Weighted cluster bounds for the site-dependent Hubbard model on the simple cubic lattice at n = 1

Spin-½ electrons move on an infinite three-dimensional lattice with sites A and B in each cell. Each cell's bonds, with the far end's cell offset in brackets, are A–B, B–A(1,0,0), B–A(0,1,0), B–A(0,0,1), B–A(0,1,1), A–B(1,−1,−1). Each site has six bonds.

  H = −Σ_bonds t T_ij + Σ_sites (U/2) q_i²,

with T_ij = Σ_σ (c†_iσ c_jσ + h.c.) and q_i = n_i − 1. Here t = 1; U = 2 on A; U = 0 on B. There is n = 1 electron per site, and e is the ground-state energy per site. How well do clusters of 2 to 8 sites, and stars, bound e from below?

Bounds are rounded outwards (lower ones down, upper ones up), and levels are rounded down unless marked “about”. Unless stated otherwise, gaps and percentages come from the printed numbers.

Single bonds. Sharing each site's terms equally among its bonds writes H as a sum of two-site operators h.
  6 per cell (1 = A, 2 = B): h = −T_12 + (1/6) q_1². Its covalent and even ionic singlets form [[0, −2], [−2, 1/6]]. With N = 0 to 4 electrons the lowest levels are 1/6, 1/12 − (1/12)√145 ≥ −0.9202, 1/12 − (1/12)√577 ≥ −1.9185, 1/12 − (1/12)√145 ≥ −0.9202 and 1/6.
The minima add, so e ≥ 6 × (−1.9185)/2 = −5.7555.

Stars. Give each site its own terms and half of each of its bonds. Its neighbours then enter through a single orbital 2, with hopping ½√(Σt²).
  A: Σt² = 6 × 1², so h = −√1.5 T_12 + q_1², with lowest levels 1, 0.5 − 0.5√7 ≥ −0.8229, −2, 0.5 − 0.5√7 ≥ −0.8229 and 1 for N = 0 to 4.
  B: Σt² = 6 × 1², so h = −√1.5 T_12, with lowest levels 0, −0.5√6 ≥ −1.2248, −√6 ≥ −2.4495, −0.5√6 ≥ −1.2248 and 0 for N = 0 to 4.
So e ≥ [−2.0000 − 2.4495]/2 ≥ −2.2248.

Upper bounds come from trial states. Uncorrelated sites, filled at random so as to minimize just the on-site terms, have energy 0. A Hartree–Fock state with no appreciable local spins and about equal densities on equivalent sites gives e ≤ −1.7510. Separate rods holding 2/3 of the bonds, in matrix-product states of bond dimension 50, give e ≤ −1.3557. A gap is the distance from a lower bound to −1.7510, relative to the energy 1.7510 gained over the uncorrelated sites.

Anderson's clusters. Averaging a ground state over the lattice's symmetries keeps its energy and gives equivalent terms equal means. So if a cluster operator h has the same total coefficient, for each type of term, as one cell of H, then 2e = ⟨h⟩, which is at least the lowest level λ of h over all sectors of particle number and Sᶻ. Particle–hole symmetry makes a chemical potential unnecessary. A cluster's means refer to the lowest state of h, or to a mixture if there are several. The table gives the lower bound on e when each total is shared equally, and when the shares are optimized. Sites are named by position, so B100 is site B of cell (1,0,0).
row | sites | shape | bonds | largest sector | equal weights | optimized | gap | seconds
(a) | A000 B000 A001 | path | 2 | 9 | −4.0610 | −4.0610 | 132% | <0.1
(b) | A011 B011 B100 A111 | 4-ring | 4 | 36 | −2.8207 | −2.8207 | 61% | <0.1
(c) | A000 B000 A001 A100 | star | 3 | 36 | −3.3289 | −3.3289 | 90% | <0.1
(d) | A011 B011 A012 B100 A111 | 4-ring, one dangling site | 5 | 100 | −3.1578 | −2.8207 | 61% | 0.1
(e) | A000 B000 A001 A010 A011 | star | 4 | 100 | −2.8931 | −2.8931 | 65% | <0.1
(f) | A011 B011 A012 B100 B101 A111 | two 4-rings | 7 | 400 | −3.0425 | −2.7848 | 59% | 0.3
(g) | A000 B000 A001 A010 A011 A100 | star | 5 | 400 | −2.5951 | −2.5951 | 48% | <0.1
(h) | A011 B011 A012 B100 A101 B101 A111 | three 4-rings | 9 | 1225 | −2.8818 | −2.7768 | 59% | 0.8
(i) | A011 A100 B100 A101 A110 A111 A200 | star | 6 | 1225 | −2.3745 | −2.3745 | 36% | 0.4
(j) | B010 A011 B011 A021 B100 A110 B110 A111 | six 4-rings | 12 | 4900 | −2.7613 | −2.7613 | 58% | 2
(k) | A011 B011 A100 B100 A101 A110 A111 A200 | 4-ring, four dangling sites | 8 | 4900 | −2.6412 | −2.3489 | 34% | 4
With equal weights (d), (e), (f), (h), (j) and (k) each lose to some smaller cluster. At equal size, optimized (g) beats (f), (i) beats (h) and (k) beats (j) despite having fewer bonds. No row reaches the star bound.

Number the sites as listed, from 1. Row (d) has bonds 12 14 23 25 45. Its optimized weights round to
  h = −3(T_12 + T_25)/2 − 3(T_14 + T_45)/2 + (q_1² + q_5²)/2.
With 0, 1, 2, … electrons the lowest levels are about 1.00, −2.26, −5.39, −5.641, −5.641, −5.641, −5.641, −5.641, −5.39, −2.26, 1.00. The proved minimum gives e ≥ −5.6413/2 ≥ −2.8207.

Row (f) has bonds 12 14 23 26 35 46 56. Its optimized weights round to
  h = −1.44(T_12 + T_23)/2 − 1.46(T_14 + T_35)/2 − 1.52 T_26 − 1.58(T_46 + T_56)/2 + 0.42(q_1² + q_3²)/2 + 0.58 q_6².
The levels are about 1.00, −1.52, −3.87, −4.69, −5.46, −5.566, −5.570, −5.566, −5.46, −4.69, −3.87, −1.52, 1.00. The proved minimum gives e ≥ −5.5697/2 ≥ −2.7849. A separate certificate, not shown, has less rounded coefficients, and its own minimum over all particle numbers gives −2.7848.

Row (k) has bonds 12 14 27 34 45 46 47 48. In its certificate, h is the sum over rows of the coefficient times the average of the operators.
operators | equal share | mean at equal shares (uncertified) | optimized coefficient, rounded
T_ij, total −6:
  T_12, T_27 | 1/4 | 1.30 | −0.16
  T_14, T_47 | 1/4 | 0.54 | −2.15
  T_34, T_45, T_46, T_48 | 1/2 | 0.92 | −3.69
q_i² on A, total 1:
  q_1², q_7² | 1/3 | 0.35 | 1
  q_3², q_5², q_6², q_8² | 2/3 | 0.20 | 0
The levels are about 1.00, −1.51, −3.99, −4.39, −4.650, −4.698, −4.698, −4.698, −4.698, −4.698, −4.698, −4.698, −4.650, −4.39, −3.99, −1.51, 1.00. The proved minimum gives e ≥ −4.6978/2 = −2.3489. Equal weights let ⟨T_12⟩ exceed ⟨T_14⟩ by 0.76, and the optimum brings both to about 0.82.

Reweighting (k) gains 0.2923, or 33% of its gap at equal weights. By the unrounded bounds of separate runs, reweighting only T_ij gives 97% of that gain and only q_i² gives 13%.

The gap 0.5979 of (k) splits among the terms of H by the difference of their uncertified means:
term | coefficient per site | mean in the bound | in the best trial state | part of the gap
T_ij | −3 | 0.8153 | 0.6670 | 0.445
q_i² on A | 0.5 | 0.1943 | 0.5000 | 0.153

Result: −2.2248 ≤ e ≤ −1.7510, a gap of 27%. The lower bound comes from the stars, as worked above.